5-state Potts model on the bcc lattice, with J₁ and J₃

The infinite bcc lattice consists of the integer points (x, y, z) with all three coordinates even or all odd, with metric R² = x² + y² + z². Each site has one of 5 colours s, and H = Σ J δ(sᵢ, sⱼ), counting each pair once, with couplings labelled by symmetry class.

class | R² | example | pairs per site
1 | 3 | (0,0,0) to (1,1,1) | 4
3 | 8 | (0,0,0) to (2,2,0) | 6

Bound the ground-state energy per site, E₀, for (J₁, J₃) = (−5, 2), (−10, 11) and (−3, 2).

With spatial averages P = ⟨δ(sᵢ, sⱼ)⟩, the energy per site is E = 4J₁P₁ + 6J₃P₃. An inequality that holds in every state of a small cluster can be averaged over all the cluster's symmetry images. That makes it a linear constraint on these moments in any configuration, periodic or not. Below, a, b, c, … are the values on a cluster's sites, in order, and brackets give the classes of their pairs. Each step adds a constraint that the last optimum violates, and minimizes E again. The steps were picked from a wider search, with the final certificate known.

For (−5, 2), E = −20P₁ + 12P₃. Term by term, E ≥ −20 at the moments (P₁, P₃) = (1, 0).
On the triangle a (0,0,0), b (2,2,0), c (1,1,1) [ac, bc in class 1; ab in 3], weights 1, 1, −1 give ⟨Σ N²⟩ = 3 − 4P₁ + 2P₃ ≥ 1, or L₁ = 1 − 2P₁ + P₃ ≥ 0. Here N is the total weight of the sites of one colour, and 5 integers with a given sum have the least Σ N² when as equal as possible. It was −1 at the last optimum; now linear programming gives E ≥ −10 at (1/2, 0).
On the tetrahedron a (2,0,0), b (0,2,0), c (1,1,1), d (0,0,2) [ac, bc, cd in 1; ab, ad, bd in 3], weights 1, 1, −1, 1 give ⟨Σ N²⟩ = 4 − 6P₁ + 6P₃ ≥ 1+1, or L₂ = 1 − 3P₁ + 3P₃ ≥ 0. It was −1/2; now E ≥ −28/3 at (2/3, 1/3).
On the centred tetrahedron a (0,0,0), b (2,2,0), c (1,1,1), d (2,0,2), e (0,2,2) [ac, bc, cd, ce in 1; ab, ad, ae, bd, be, de in 3], weights 1, 1, −2, 1, 1 give ⟨Σ N²⟩ = 8 − 16P₁ + 12P₃ ≥ 1+1, or L₃ = 3 − 8P₁ + 6P₃ ≥ 0. It was −1/3; now E ≥ −9 at (3/4, 1/2).
The certificate is E + 9 = 6L₁ + L₃, in which no term is negative. From above, a search of periodic cells suggests colour 1 where x − z ≡ 0, 2 mod 20; colour 2 for 12, 14; colour 3 for 4, 6; otherwise colour 4 (10-site cell). Per cell 30 of 40 and 30 of 60 pairs are alike, which matches the optimum, so E₀ = −9.
Relative to the ordering energy (a uniformly random configuration’s energy minus this one’s), −8/5 + 9 = 37/5, the gap went 149%, 14%, 4.5%, 0, and dropping one constraint reopens it to 14% (L₁) or 4.5% (L₃). For general couplings the multipliers are −6J₁ − 12J₃ on L₁ and J₁ + 3J₃ on L₃. Varying J₃ alone, the proof holds for 5/3 ≤ J₃ ≤ 5/2. Below 5/3 the structure is beaten by colour 1 everywhere, with moments (1, 1). Above 5/2 it is beaten by colour 1 where x − z ≡ 0 mod 3; colour 2 for 2; otherwise colour 3 (3-site cell), with moments (1/2, 1/6).

For (−10, 11), E = −40P₁ + 66P₃. With L₁ to L₃, E ≥ −40/3 at (1/3, 0).
On the sites of L₃, weights 1, 1, −1, 1, 1 give ⟨Σ N²⟩ = 5 − 8P₁ + 12P₃ ≥ 1+1+1, or L₄ = 1 − 4P₁ + 6P₃ ≥ 0. It was −1/3; now E ≥ −10 at (1/4, 0).
The certificate is E + 10 = 10L₄ + 6P₃. Take colour 1 at (0,0,0); colour 2 at (2,0,0); colour 3 at (0,0,2); otherwise colour 4, with periods (1,1,1), (−1,3,−1), (−1,−1,3) (4-site cell). Per cell 4 of 16 and 0 of 24 pairs are alike, which matches the optimum, so E₀ = −10.
Relative to the ordering energy, 26/5 + 10 = 76/5, the gap went 22%, 0, and dropping one constraint reopens it to 22% (L₄). As P₁ = 1/4 − (1/4)L₄ + (3/2)P₃, any configuration within ε of E₀ has 1/4 − (1/40)ε ≤ P₁ ≤ 1/4 + (1/4)ε.

For (−3, 2), E = −12P₁ + 12P₃. With L₁ to L₄, E ≥ −4 at (1/2, 1/6).
The certificate is E + 4 = L₃ + L₄. Take colour 1 where x − z ≡ 0 mod 3; colour 2 for 2; otherwise colour 3 (3-site cell). Per cell 6 of 12 and 3 of 18 pairs are alike, which matches the optimum, so E₀ = −4.
The simpler choice of colour 1 everywhere has moments (1, 1), so the certificate's nonzero terms are L₃ = 1 and L₄ = 3, and it lies 1 + 3 = 4 above the lower bound.

The searches whose results were kept took 0.02 s, with candidate clusters and inequalities already listed.